Weighted clusters for the spin-1/2 ring-exchange model on the body-centred tetragonal lattice, J = (1, 0.8), K = −0.2

Spins 1/2 sit on the infinite body-centred tetragonal lattice (square layers, each over the squares' centres of the last). Its 3D cell has one site (A), and A(0,0,1) is A shifted by (0,0,1) cells. Each cell's six bonds form two symmetry classes:
class 1, J₁ = 1: A–A(0,0,1), A–A(1,−1,0) (in a layer, making sheets)
class 2, J₂ = 0.8: A–A(1,0,0), A–A(0,1,0), A–A(1,0,1), A–A(0,1,1) (between layers, making a connected net)
H = Σ J Sᵢ·Sⱼ + K Σ R counts each bond once, with K = −0.2 and ħ = 1. Each cell has a term R on the ring A–A(0,0,1)–A(1,−1,1)–A(1,−1,0). It is the cyclic permutation of the four spins plus its inverse. Bound the ground-state energy per site, e.

Bounds are rounded outwards (lower ones down, upper ones up), and a tiny safety margin can shift even round values. Unless stated otherwise, gaps and percentages come from the printed numbers.

Let c₁, c₂ be the means of ⟨S·S⟩ over each class and r that of ⟨R⟩ over the rings. Then e = 2c₁ + 3.2 c₂ − 0.2 r. One bond has S·S = −3/4, 1/4 at total spin 0, 1, with levels −0.75, 0.25 in class 1; −0.6, 0.2 in class 2. R lies between −2 and 2. Term by term, e ≥ −2 × 0.75 − 4 × 0.6 − 0.4 = −4.3000.

Any state bounds e from above. These repeat a unit along the given cell vectors, perhaps with commuting or disjoint gates on top, so that interval arithmetic can evaluate them on the infinite lattice.
optimized unit | repeated by | e ≤
two unentangled spins | (1,1,1) (1,−1,0) (0,0,1) | −0.7 + 10⁻⁶
one 4-site cluster | (1,1,1) (1,−1,1) (1,−1,−1) | −0.7320
one 4-site cluster joined by one 4-site gate | (1,1,1) (1,−1,1) (1,−1,−1) | −0.7687

For Anderson's cluster bound, spread one cell's total couplings, 2 for c₁, 3.2 for c₂ and −0.2 for r, over the matching terms in a cluster, to make an operator W. Averaged over its symmetry copies, ⟨W⟩ = e in the ground state, so e ≥ λ for its lowest eigenvalue λ. The weights can be tuned, and other terms added with weights that cancel over equivalent places, since neither changes that average. These are six of 48 clusters tried with tuned weights, each the best trade-off of bound and simplicity in its size range, except V, picked as a weaker contrast:
I, a triangle with two of its 22 neighbours: A, A(1,0,0), A(0,1,0), A(1,0,1), A(0,1,1)
II, a class-1 square with four of its 26 neighbours and one further site: A, A(0,0,1), A(1,−1,1), A(1,−1,0), A(−1,0,1), A(0,1,2), A(−1,1,2), A(0,0,2), A(−1,1,1)
III, a triangle with eight of its 22 neighbours: A, A(1,0,0), A(0,1,0), A(0,0,−1), A(1,1,1), A(1,0,1), A(0,1,1), A(1,−1,0), A(−1,1,0), A(1,−1,−1), A(−1,1,−1)
IV, a triangle with ten of its 22 neighbours: A, A(1,0,0), A(0,1,0), A(0,0,−1), A(1,0,1), A(0,1,1), A(1,−1,0), A(−1,1,0), A(−1,0,−1), A(0,−1,−1), A(0,0,1), A(1,−1,−1), A(−1,1,−1)
V, A with its twelve neighbours: A, A(0,0,1), A(0,0,−1), A(1,−1,0), A(−1,1,0), A(1,0,0), A(−1,0,0), A(0,1,0), A(0,−1,0), A(1,0,1), A(−1,0,−1), A(0,1,1), A(0,−1,−1)
VI, A with its twelve neighbours and three further sites: A, A(0,0,−1), A(1,−1,0), A(−1,1,0), A(1,0,0), A(0,1,0), A(−1,0,−1), A(0,−1,−1), A(0,0,1), A(−1,0,0), A(0,−1,0), A(1,0,1), A(0,1,1), A(1,−1,−1), A(−1,1,−1), A(0,0,−2)

The table has certified lower bounds on e, with the number of free weights in brackets. The gap is from a row's best bound to the best trial state's energy, relative to 0.7187, that state's depth below the infinite-temperature energy −0.05.
cluster | sites | bonds by class | equal weights | tuned weights | added pair terms | added four-site terms | gap | seconds
I | 5 | 4+4 | −1.4001 | none free | none free | none free | 88% | <0.1
II | 9 | 8+8 | −1.7404 | −1.2036 (6) | −1.1504 (11) | −1.1342 (46) | 51% | 0.7
III | 11 | 11+16 | −1.2878 | −1.1039 (14) | −1.0928 (22) | not run | 45% | 0.5
IV | 13 | 13+22 | −1.2699 | −1.0250 (19) | −0.9963 (34) | not run | 32% | 7
V | 13 | 12+24 | −1.3370 | −1.1958 (2) | −1.1958 (3) | −1.1704 (14) | 56% | 3
VI | 16 | 17+28 | −1.2438 | −0.9741 (15) | −0.9473 (33) | not run | 25% | 61
On VI, tuned weights close 57% of the gap from −1.2438 and added pair terms 5.6%. The 11 sites of III beat the 13 of V by 0.0776.

Number the sites of VI from 1 to 16. Each row's terms share its weight evenly.
for | terms | equal weight | mean in a ground state of that W | tuned weight
c₁ | 1–2 | 2/17 | −0.471 | 0.4129
c₁ | 1–3, 1–4 | 4/17 | −0.302 | 0.8139
c₁ | 1–9 | 2/17 | −0.212 | 0.5044
c₁ | 2–14, 2–15 | 4/17 | −0.297 | 0.0328
c₁ | 2–16 | 2/17 | −0.223 | 0.013
c₁ | 3–14, 4–15 | 4/17 | −0.607 | −0.1964
c₁ | 5–6, 7–8 | 4/17 | −0.466 | 0.0728
c₁ | 5–12, 6–13, 7–10, 8–11 | 8/17 | −0.502 | 0.1873
c₁ | 10–11, 12–13 | 4/17 | −0.455 | 0.1593
c₂ | 1–5, 1–6, 1–7, 1–8 | 16/35 | −0.008 | 0.9181
c₂ | 1–10, 1–11, 1–12, 1–13 | 16/35 | 0.005 | 1.3442
c₂ | 2–5, 2–6, 2–7, 2–8 | 16/35 | −0.001 | 0.1174
c₂ | 3–5, 3–8, 4–6, 4–7 | 16/35 | 0.055 | 0.1869
c₂ | 3–11, 3–12, 4–10, 4–13 | 16/35 | −0.092 | 0.1578
c₂ | 5–14, 6–15, 7–15, 8–14 | 16/35 | −0.079 | 0.0395
c₂ | 9–10, 9–11, 9–12, 9–13 | 16/35 | −0.051 | 0.4361
r | 2–1–3–14, 15–4–1–2 | −0.1 | 1.340 | −0.1997
r | 6–13–12–5, 7–10–11–8 | −0.1 | 1.880 | −0.0003
Equal weights let c₁ be −0.607 on 3–14 but −0.212 on the equivalent 1–9. Tuning gives these two terms the weights −0.098 and 0.50, and both means become −0.188 in a mixture of the tuned W's lowest states. For total Sᶻ = 0, 1, 2, 3, 4, W's lowest levels are −0.9740, −0.9740, −0.9740, −0.9740, −0.9672, and no other sector goes below the least of them. With these rounded weights, interval Cholesky factorization proves W ≥ −0.9741, so e ≥ −0.9741.

That optimum still tells apart operators that the lattice makes equivalent. Added terms equalize the sets (a), (b) and (c) in turn, each the best of up to four tried, using 13 of the 18 further free weights.
set | added terms | mean just before its turn | weight
(a) | S·S on 2–10, 2–11, 2–12, 2–13 | −0.061 | −0.108
(a) | S·S on 3–6, 3–7, 4–5, 4–8 | −0.025 | 0.038
(a) | S·S on 3–10, 3–13, 4–11, 4–12 | −0.016 | 0.046
(a) | S·S on 5–9, 6–9, 7–9, 8–9 | 0.062 | 0.167
(a) | S·S on 5–15, 6–14, 7–14, 8–15 | −0.081 | −0.061
(a) | S·S on 5–16, 6–16, 7–16, 8–16 | 0.048 | 0.024
(a) | S·S on 10–15, 11–14, 12–14, 13–15 | −0.117 | −0.106
(b) | S·S on 1–14, 1–15 | 0.167 | −0.204
(b) | S·S on 2–3, 2–4 | 0.191 | 0.146
(b) | S·S on 3–9, 4–9 | 0.177 | 0.016
(b) | S·S on 5–13, 6–12, 7–11, 8–10 | 0.223 | 0.148
(b) | S·S on 14–16, 15–16 | 0.068 | −0.106
(c) | S·S on 1–16 | 0.128 | 0.054
(c) | S·S on 2–9 | 0.091 | −0.047
(c) | S·S on 3–4 | 0.104 | −0.014
(c) | S·S on 14–15 | 0.103 | 0.007
The 18 earlier weights are now 0.365, 0.862, 0.538, −0.035, 0.055, −0.153, 0.07, 0.182, 0.116, 1.046, 1.244, 0.16, 0.211, 0.198, −0.004, 0.345, −0.202, 0.002. With this rounding, W ≥ −0.9485, so e ≥ −0.9485, a gain of 0.0256. With unrounded weights, the three steps bring 61%, 35% and 4% of the gain. The table's −0.9473 comes from a separate certificate, with all 33 free weights tuned to seven decimals.

The best lower bound is the table's entry for VI with added pair terms, whose certificate isn't printed. So −0.9473 ≤ e ≤ −0.7687, which is 0.0687 to 0.2473 below the unentangled state's −0.7. Diagonalizing 15 sites with periods (2,1,1) (2,−2,1) (1,−2,−2) gives an uncertified −0.5829, which the upper bound rules out for the infinite lattice.
uncertified mean | optimum of cluster VI | best trial state | difference × coefficient in e
c₁ | −0.2614 | 0.2300 | 0.9828
c₂ | −0.0678 | −0.2690 | −0.6438
r | 1.0369 | 1.8398 | −0.1606
The last column adds up to 0.1784, which differs from cluster VI's gap of 0.1786 owing to rounding.

Retuning cluster IV, without added terms, at other values of K gives these bounds, beside its uncertified means:
K | e ≥ | c₁ | c₂ | r
−0.8 | −2.1493 | 0.24 | −0.33 | 1.98
−0.6 | −1.7547 | 0.23 | −0.32 | 1.96
−0.4 | −1.3677 | 0.17 | −0.30 | 1.87
0 | −0.8373 | −0.30 | −0.07 | 0.07
0.2 | −1.0163 | −0.20 | −0.11 | −1.31
0.6 | −1.6197 | −0.18 | −0.08 | −1.65
Used as a trial state at another K, the original ground state has energy e + (r)(K + 0.2), which can't be below that row's bound. Since e ≤ −0.7687, K = 0 gives r ≥ (−0.8373 + 0.7687)/0.2 ≥ −0.343.